An electron in an orthorhombic nanocrystal with 16 facets

In nm, the crystal is cut out by x ≤ 4, y ≤ 3, x + z ≤ 5 and x + y + z ≤ 7, with their images under all sign changes. Bound the lowest eigenvalue λ of the continuum −∇² with hard walls, and the confinement energy 38.1λ/m meV for an effective mass of m = 0.2 electron masses.

Bounds are rounded outwards (lower ones down, upper ones up). Gaps, percentages and energies in meV come from the printed bounds.

facet | copies | corners | area | distance from (0, 0, 0) | copies×area/distance
x = 4 | 2 | (4, −2, −1), (4, 2, −1), (4, 3, 0), (4, 2, 1), (4, −2, 1), (4, −3, 0) | 10 | 4 | 5
y = 3 | 2 | (−4, 3, 0), (0, 3, 4), (4, 3, 0), (0, 3, −4) | 32 | 3 | 64/3
x + z = 5 | 4 | (4, −2, 1), (4, 2, 1), (0, 2, 5), (0, −2, 5) | 16√2 | 5√2/2 | 128/5
x + y + z = 7 | 8 | (4, 2, 1), (4, 3, 0), (0, 3, 4), (0, 2, 5) | 4√3 | 7√3/3 | 96/7

The volume is 80/3 + 64 + 320/3 + 224/3 = 272, and a ball of that volume has a lower level (Faber–Krahn), so λ ≥ 0.6109. A trial state that is constant on scaled copies of the surface gives λ ≤ π²Σ(area/distance)/(3×volume) ≈ π²×65.648/(3×272.00), at most 0.7941.

The section at height z or −z has the area S = 48 − 2z² for 0 ≤ z ≤ 1, 58 − 12z for 1 ≤ z ≤ 4 and 90 − 28z + 2z² for 4 ≤ z ≤ 5. By Faber–Krahn in the plane it costs at least V = (2.4048255…)²π/S, so the lowest level of −f″ + Vf is a lower bound. With each slab's least V, integrate −f″ + Vf = 0.575f downwards from f(5) = 0:

down to z | largest S | V ≥ | −f′/f
4.75 | 2.125 | 8.54 | 4.64
4.5 | 4.500 | 4.03 | 2.62
4.25 | 7.125 | 2.54 | 1.90
4 | 10.00 | 1.81 | 1.50
3.75 | 13.00 | 1.39 | 1.24
3.5 | 16.00 | 1.13 | 1.06
3.25 | 19.00 | 0.956 | 0.912
3 | 22.00 | 0.825 | 0.794
2.75 | 25.00 | 0.726 | 0.694
2.5 | 28.00 | 0.648 | 0.607
2.25 | 31.00 | 0.586 | 0.530
2 | 34.00 | 0.534 | 0.459
1.75 | 37.00 | 0.491 | 0.392
1.5 | 40.00 | 0.454 | 0.330
1.25 | 43.00 | 0.422 | 0.269
1 | 46.00 | 0.394 | 0.210
0.75 | 46.88 | 0.387 | 0.154
0.5 | 47.50 | 0.382 | 0.102
0.25 | 47.88 | 0.379 | 0.051
0 | 48.00 | 0.378 | 0.0018

With no node and f still growing at the middle, λ ≥ 0.575. Among states even under x → −x, y → −y and z → −z, Liu's Crouzeix–Raviart bound (8961 faces) puts the first two levels above 0.645 and 1.67. Given the second, Lehmann–Goerisch turns each Ritz upper bound into a lower one, here with polynomials on 72 tetrahedra:

degree | functions | lower | upper | gap/upper | time
2 | 102 | 0.6756 | 0.6844 | 1.3% | 20 ms
3 | 336 | 0.67891 | 0.67942 | 0.075% | 50 ms
4 | 788 | 0.67909 | 0.67921 | 0.018% | 0.1 s
6 | 2634 | 0.679141 | 0.679158 | 0.0025% | 0.7 s

With 0.679141 ≤ λ ≤ 0.679158, the energy is 129.376 to 129.380 meV, of which Faber–Krahn proves 90% and the slices 85%. The lowest level that is odd under x → −x lies in [1.30750, 1.30799], by the same method, so it is 119.69 to 119.80 meV higher. The lowest level that is odd under y → −y lies in [1.51286, 1.51340], by the same method, so it is 158.82 to 158.93 meV higher. The lowest level that is odd under z → −z lies in [1.27288, 1.27319], by the same method, so it is 113.10 to 113.17 meV higher.